Weighted clusters for the transverse-field Ising antiferromagnet on the square-hexagon-dodecagon lattice with centred dodecagons, J = (1, 1, 1, 1), h = 0.6

Spins 1/2 with Pauli matrices X, Y, Z sit on the infinite square-hexagon-dodecagon lattice with centred dodecagons. Its 2D cell has 13 sites (A, B1 to B12), and B9(1,−1) is B9 shifted by (1,−1) cells. Each cell's 30 bonds form four symmetry classes:
class 1, J₁ = 1: B1–B3, B2–B9(1,−1), B4–B5, B6–B8(1,−1), B7–B12(0,−1), B10–B11(0,−1) (making dimers)
class 2, J₂ = 1: B1–B5, B2–B6, B3–B4, B7–B10, B8–B9, B11–B12 (making dimers)
class 3, J₃ = 1: B1–B2, B3–B7(1,0), B4–B8(1,0), B5–B11, B6–B10, B9–B12 (making dimers)
class 4, J₄ = 1: A–B1, A–B2, A–B3(−1,0), A–B4(−1,0), A–B5, A–B6, A–B7, A–B8, A–B9, A–B10, A–B11, A–B12 (spokes, making twelve-arm stars)
H = Σ J ZᵢZⱼ − h Σ Xᵢ counts each bond once, with h = 0.6. Bound the ground-state energy per site, e.

Bounds are rounded outwards (lower ones down, upper ones up). Gaps and percentages come from the printed numbers.

Let z₁, z₂, z₃, z₄ be the means of ⟨ZZ⟩ over each class and x(A), x(B) those of ⟨X⟩ over each letter's sites. Then e = (6/13)z₁ + (6/13)z₂ + (6/13)z₃ + (12/13)z₄ − (3/65)x(A) − (36/65)x(B). A site's X term anticommutes with its half of its bonds, of norm 6 at an A site and 2 at a B site. Their squares add, so e ≥ −(1/13)√(0.6² + 6²) − (12/13)√(0.6² + 2²) ≥ −2.3913.

Any state bounds e from above. These repeat a unit along the given cell vectors, perhaps with commuting or disjoint gates on top, so that interval arithmetic can evaluate them on the infinite lattice.
optimized unit | repeated by | e ≤
13 unentangled spins | (1,0) (0,1) | −1.4861
13 spins with 30 commuting gates exp(−iθSᶻSᶻ), one a bond, in local axes | (1,0) (0,1) | −1.4919
two 13-site clusters | (1,0) (1,−2) | −1.4918
one 13-site cluster joined by three 4-site gates | (1,0) (0,1) | −1.4920

For Anderson's cluster bound, spread one cell's total couplings, 6 for z₁, 6 for z₂, 6 for z₃, 12 for z₄, −0.6 for x(A) and −7.2 for x(B), over the matching terms in a cluster, to make an operator W. Averaged over its symmetry copies, ⟨W⟩ = 13e in the ground state, so e ≥ λ/13 for its lowest eigenvalue λ. The weights can be tuned, and other terms added with weights that cancel over equivalent places, since neither changes that average. These are five of 35 clusters tried with tuned weights, each the best trade-off of bound and simplicity in its size range, except II, picked as a weaker contrast:
I, a triangle with four of its twelve neighbours: A, B1, B5, B2, B11, B3, B4
II, a class-2 bond with four of its five neighbours and one further site: B1, B5, B3, B4, A(1,0), B2, B11
III, a class-2 bond with its five neighbours and two further sites: B1, B5, A, B3, B4, B2, B11, B10(0,1), B9(1,−1)
IV, a square with its six neighbours: B1, B3, B4, B5, A, A(1,0), B2, B11, B7(1,0), B8(1,0)
V, a triangle with ten of its twelve neighbours: A, B1, B2, B5, B6, B10, B11, B3, B9(1,−1), B7, B12, B9, B3(−1,0)

The table has certified lower bounds on e, with the number of free weights in brackets. The gap is from a row's best bound to the best trial state's energy, relative to that energy's magnitude, 1.4920.
cluster | sites | bonds by class | equal weights | tuned weights | added pair terms | added three-site terms | gap | seconds
I | 7 | 2+2+2+4 | −1.5523 | −1.4940 (4) | −1.4934 (8) | −1.4933 (17) | 0.087% | 0.5
II | 7 | 2+2+2+2 | −1.5750 | −1.5095 (3) | −1.5082 (5) | −1.5053 (12) | 0.89% | 0.3
III | 9 | 4+2+2+4 | −1.5301 | −1.4938 (6) | −1.4931 (18) | −1.4931 (57) | 0.074% | 3
IV | 10 | 2+2+4+8 | −1.5946 | −1.4931 (2) | −1.4931 (4) | −1.4930 (6) | 0.067% | 0.7
V | 13 | 2+4+5+10 | −1.5262 | −1.4937 (12) | −1.4935 (65) | not run | 0.10% | 39
On IV, tuned weights close 99% of the gap from −1.5946, added pair terms none and added three-site terms 0.097%.

Number the sites of I from 1 to 7. Each row's terms share its weight evenly.
for | terms | equal weight | mean in a ground state of that W | tuned weight
z₁ | 2–6, 3–7 | 6 | −0.961 | 6
z₂ | 2–3 | 3 | −0.965 | 8.6
z₂ | 6–7 | 3 | −0.956 | −2.6
z₃ | 2–4, 3–5 | 6 | −0.570 | 6
z₄ | 1–2, 1–3 | 6 | −0.006 | 9.5
z₄ | 1–4, 1–5 | 6 | −0.391 | 2.5
x(A) | 1 | −0.6 | 0.716 | −0.6
x(B) | 2, 3 | −2.4 | 0.183 | −6
x(B) | 4, 5 | −2.4 | 0.613 | −1.2
x(B) | 6, 7 | −2.4 | 0.213 | 0
Equal weights let z₄ be −0.391 on 1–4 but −0.006 on the equivalent 1–2. Tuning gives these two terms the weights 1.3 and 4.8, and both means become −0.018 in a mixture of the tuned W's lowest states. With these rounded weights, interval Cholesky factorization proves W ≥ −19.4290, so e ≥ −1.4946. The table's −1.4940 comes from a separate certificate, with the weights tuned to seven decimals.

That optimum still tells apart operators that the lattice makes equivalent. Added terms equalize the set below, the best of up to four tried, using one of the four further free weights.
added terms | mean beforehand | weight
Y₂Y₃ | 0.036 | 0.211
Y₆Y₇ | −0.017 | −0.211
The ten earlier weights are now 6, 8.666, −2.666, 6, 9.483, 2.517, −0.6, −5.961, −1.146, −0.093. With this rounding, W ≥ −19.4158, so e ≥ −1.4936, a gain of 0.001. The table's −1.4934 comes from a separate certificate, with all eight free weights tuned to seven decimals.

The best lower bound is the table's entry for IV with added three-site terms, whose certificate isn't printed. So −1.4930 ≤ e ≤ −1.4920. Diagonalizing 13 sites with periods (1,0) (0,1) gives an uncertified −1.4919, which the upper bound rules out for the infinite lattice.

Retuning cluster IV, without added terms, at other values of h gives these bounds, beside some of its uncertified means:
h | e ≥ | x(A) | x(B)
0 | −1.3847 | 0.00 | 0.00
0.2 | −1.4070 | 1.00 | 0.07
0.4 | −1.4431 | 1.00 | 0.15
0.8 | −1.5575 | 0.98 | 0.31
1 | −1.6370 | 0.97 | 0.39
1.4 | −1.8481 | 0.94 | 0.60
Used as a trial state at another h, the original ground state has energy e + (−(1/13)x(A) − (12/13)x(B))(h − 0.6), which can't be below that row's bound. Since e ≤ −1.4920, h = 0.8 gives (1/13)x(A) + (12/13)x(B) ≤ (−1.5575 + 1.4920)/(−0.2) ≤ 0.328 and h = 0.4 gives (1/13)x(A) + (12/13)x(B) ≥ (−1.4431 + 1.4920)/0.2 ≥ 0.244.